Gap between bands −2 and −1 in the continuum model of graphene twisted by 1.5°, with a sublattice mass

Write wave vectors in the basis of two unit moiré reciprocal vectors, the second 60° anticlockwise of the first, so that G has integer entries and K = (1/3, 1/3). In one valley and in meV, layer 1 has 450 σ·p + 10 σz with p = k + G + K, and layer 2 has 450 σ·p with p = k + G − K. Tunnelling from 2 to 1 is T = Σ (100 σ·n) exp(iq·r), over q = (−1/3, −1/3), (2/3, −1/3), (−1/3, 2/3), where n is q's direction turned anticlockwise by 90°. Number the bands in order as …, −1, 1, …, continuing from the bare cones. Bound Δ = min E₋₁(k) − max E₋₂(k).

Bounds, including those on ‖W‖ and |k| below, are rounded outwards (lower ones down, upper ones up). Percentages and bounds on Δ come from the printed numbers.

T has two off-diagonal entries, each 100 times a sum of three phases. So W, which is all of H but the kinetic term, has ‖W‖ ≤ 3×100 + 10 = 310.

H has no lowest level, so a truncated matrix A gives no bound by itself. In the window |E| < 270, and for |k| ≤ 0.578, an omitted wave keeps a margin d = 450(|G ± K| − 0.578) − 310 − 270. If every d is positive, the omitted block of H − E has an inverse between ±1/d, even while W is being switched on. So by the Schur complement, with N states kept, bands −2 and −1 lie between levels N/2 − 1 and N/2 of A − R and the same levels of A + R, where R = Σ W|p⟩⟨p|W/d over the omitted states. A bound counts only if it falls inside the window. Where a coarse search puts the edges:

states | least d | E₋₂ at Γ, in A | certified | E₋₁ at Γ, in A | certified
24 | 450(√(7/3) − 0.578) − 580 ≈ −153 | −174.33 | no bound | −76.78 | no bound
48 | 450(√(13/3) − 0.578) − 580 ≈ 97 | −174.23 | [−174.34, −174.09] | −76.72 | [−76.85, −76.57]
108 | 450(√(25/3) − 0.578) − 580 ≈ 459 | −174.240 | [−174.241, −174.240] | −76.734 | [−76.735, −76.734]

In A, E₋₂ is too low with 24 states and too high with 48 states, and E₋₁ is too low with 24 states and too high with 48 states. Threefold rotations leave 1/3 of the zone, a polygon with corners Γ = (0, 0), M′ = (1/2, −1/2), M = (0, 1/2), K′ = (2/3, −1/3) and K = (1/3, 1/3).

k | bare cones | E₋₂ | E₋₁
Γ | −260, −260 | [−174.3, −174.2] | [−76.8, −76.7]
M′ | −130, −130 | [−192.4, −192.3] | [−34.8, −34.7]
K | −260, 0 | [−230.1, −230.0] | [−3.1, −3.0]
K′ | −260, 0 | [−230.0, −229.9] | [−7.0, −6.9]

A is affine in k. On a triangle, the top Ritz value of A + R in the centre's states up to band −2 is convex, and so greatest at a corner. Six triangles give E₋₂ ≤ −139.9:

corners | top Ritz value there
Γ, M, (1/6, 1/6) | −139.9, −165.7, −184.7
Γ, (1/3, −1/6), K | −139.9, −165.0, −183.0
Γ, M′, (1/3, −1/6) | −139.9, −165.6, −184.6
(1/6, 1/6), M, K | −180.6, −176.4, −223.4
(1/3, −1/6), M′, K′ | −180.5, −176.3, −223.3
(1/3, −1/6), K′, K | −174.6, −205.3, −163.7

For E₋₁, add to A − R a large multiple of the projector on the centre's states up to band −2. By its rank, the least eigenvalue is still at most the level that bounds E₋₁. That is concave, and so least at a corner. Six triangles give E₋₁ ≥ −108.2:

corners | least eigenvalue there
Γ, M, (1/6, 1/6) | −108.2, −53.6, −52.5
Γ, (1/3, −1/6), K | −108.2, −72.2, −56.9
Γ, M′, (1/3, −1/6) | −108.2, −53.7, −52.7
(1/6, 1/6), M, K | −54.6, −49.2, −12.8
(1/3, −1/6), M′, K′ | −54.9, −49.2, −16.5
(1/3, −1/6), K′, K | −58.7, −36.1, −72.7

Conversely, E₋₂ ≥ −174.2403 at Γ and E₋₁ ≤ −76.7341 there too, so Δ ≤ 97.5062. The slack is the distance to that, as a share of its size. Now bisect the worst cell repeatedly, each half keeping its parent's bound if that is better.

triangles | max E₋₂ ≤ | min E₋₁ ≥ | Δ ≥ | slack | time
6 + 6 | −139.9 | −108.2 | 31.7 | 67% | 0.2 s
24 + 24 | −170.2 | −78.5 | 91.7 | 6.0% | 1.2 s
100 + 100 | −174.2347 | −76.7342 | 97.5005 | 0.0058% | 4.9 s

So 97.5005 ≤ Δ ≤ 97.5062 meV. Discarding the cells whose bounds rule them out puts the maximum within 0.032 of Γ and the minimum within 0.00029 of Γ, up to symmetry.